The 2sσ level of CB¹⁰⁺ at R = 0.3 bohr

An electron in ℝ³ has H = −½Δ − 6/r_A − 5/r_B in atomic units, with A and B fixed 0.3 apart. In ξ = (r_A+r_B)/0.3 and η = (r_B−r_A)/0.3, 2sσ has axial angular momentum m = 0, one node in ξ and no node in η. We enclose the 2sσ eigenvalue E.

Bounds are rounded outwards (lower ones down, upper ones up). Gaps and percentages come from the printed numbers, unless stated otherwise.

At R = 0 the level is the 2s state of charge 11, at −121/8. At large R, 2sσ becomes A's n = 2 parabolic state with n₁ = 1, n₂ = 0, at −9/2.

With E = −(200/9)p², 2r_Ar_B(H−E) splits into
X = −∂(ξ²−1)∂ + p²(ξ²−1) − 3.3ξ on ξ > 1 and Y = −∂(1−η²)∂ + p²(1−η²) − 0.3η on |η| < 1.
Let α be X's second eigenvalue, and β Y's lowest. Both grow with p, and they cancel at the p of 2sσ. So any p and λ with α ≥ λ ≥ −β prove E ≥ −(200/9)p², and the reverse inequalities prove the reverse.

For a lower bound take p = 0.722 and λ = −0.31, and put ν = 3.3/2p = 825/361 and x = 1.444(ξ−1). Expand in Laguerre functions, f = e^(−x/2) Σ cₖLₖ(x). X is the diagonal 2.888(k+1/2) − ν(ν−1) − 3.3, plus D†D with D = x d/dx + x/2 − 464/361. D†D is a sum of squares that link neighbouring k. Dropping the squares that reach k ≥ 3 can only lower X + 0.31. It leaves a diagonal tail ≥ 4.18 and this form, exact in the proof and rounded here:
−4.483c₀² − 1.595c₁² + 1.293c₂² + (1.285c₀ + c₁)² + (0.2853c₁ + 2c₂)².
Gaussian elimination, here and below on the exact form, gives the pivots −2.83 (c₀), 0.0695 (c₁), 0.610 (c₂). Each negative one counts an eigenvalue under λ, and with one negative pivot, α ≥ −0.31.

On series Σ (2l+1)uₗPₗ(η) of Legendre polynomials, Y − 0.31 has the form Σ [(2l+1)(l²+l−0.61)uₗ² + 0.3(l+1)(uₗ−uₗ₊₁)² + 0.521284(l+1)(l+2)(uₗ−uₗ₊₂)²/(2l+3)]. Dropping the squares that reach l ≥ 4 leaves a tail ≥ 19.39 and this symmetric 4×4 band matrix:
l | diagonal | to l+1 | to l+2 | pivot
0 | 0.03752 | −0.3 | −0.3475 | 0.0375
1 | 5.696 | −0.6 | −0.6255 | 3.30
2 | 28.80 | −0.9 | – | 22.1
3 | 81.26 | – | – | 81.0
With no negative pivot, β ≥ 0.31 and E ≥ −(200/9)(0.722)² ≥ −11.59.

For an upper bound keep every square, but set the coefficients with k ≥ 3 or l ≥ 4 to zero, which can only raise α and β. At p = 0.718, λ = −0.34 and ν = 825/359, X + 0.34 gives
−4.507c₀² − 1.635c₁² + 1.237c₂² + (1.298c₀ + c₁)² + (0.2981c₁ + 2c₂)² + (−0.7019c₂)²,
with pivots −2.82 (c₀), 0.0509 (c₁), −1.25 (c₂), so α < −0.34. Y − 0.34 gives Σ [(2l+1)(l²+l−0.64)uₗ² + 0.3(l+1)(uₗ−uₗ₊₁)² + 0.515524(l+1)(l+2)(uₗ−uₗ₊₂)²/(2l+3)], which is about −0.033 at (u₀, u₁, u₂, u₃) = (10, 1, 0, 0). So β < 0.34 and E < −11.45.

Keeping N Laguerre and L Legendre terms, and tuning p, gives these bounds on E. The spreads are the distances between the two bounds on α, and on β, at the true p.
N | L | α spread | β spread | lower | upper | gap/(−E) | time
0 | 0 | – | – | −17.1 | none | – | 10 ms
3 | 2 | 0.005 | 0.3 | −12.43 | −11.50 | 8.1% | 10 ms
3 | 4 | 0.005 | 0.0001 | −11.530 | −11.518 | 0.10% | 9 ms
4 | 4 | 0.0006 | 0.0001 | −11.5257 | −11.5239 | 0.016% | 8 ms
5 | 6 | 0.0001 | 6×10⁻⁹ | −11.52482 | −11.52457 | 0.0022% | 9 ms
6 | 6 | 2×10⁻⁵ | 6×10⁻⁹ | −11.524732 | −11.524680 | 0.00045% | 8 ms
8 | 6 | 1×10⁻⁶ | 6×10⁻⁹ | −11.5247098 | −11.5247062 | 3.1×10⁻⁵% | 9 ms
10 | 6 | 1×10⁻⁷ | 6×10⁻⁹ | −11.52470825 | −11.52470790 | 3.0×10⁻⁶% | 7 ms
The first row, with no squares, solves 6p + 1.65/p − 2.7225/p² = 3.6. With long cuts but one whole group of squares omitted, the bound is −15.0 without D†D (30% too low), −12.42 without p²(1−η²) (7.8% too low) and −12.22 without 0.3(1−η) (6.0% too low).

Uncertified, the eigenfunctions of X and Y for 2sσ have ⟨ξ⟩ = 2.576, ⟨ξ²⟩ = 9.732, ⟨η⟩ = 0.111 and ⟨η²⟩ = 0.353. So ⟨1/r_A⟩ = (20/3)(2.576 + 0.111)/(9.732 − 0.353) = 1.91, ⟨1/r_B⟩ = (20/3)(2.576 − 0.111)/(9.732 − 0.353) = 1.75. Their unrounded values give ⟨−½Δ⟩ = 8.69 and, by the virial theorem, dE/dR = 9.4.

Changing the number of η nodes from 0, cuts that reach a gap of 0.01% before rounding give:
level | ξ, η nodes | p | N | L | E
2sσ | 1, 0 | 0.72 | 5 | 4 | [−11.526, −11.524]
3pσ | 1, 1 | 0.59 | 5 | 4 | [−7.6227, −7.6222]
4dσ | 1, 2 | 0.42 | 5 | 5 | [−3.8933, −3.8932]
5fσ | 1, 3 | 0.33 | 8 | 6 | [−2.4371, −2.4370]
6gσ | 1, 4 | 0.28 | 12 | 7 | [−1.6850, −1.6849]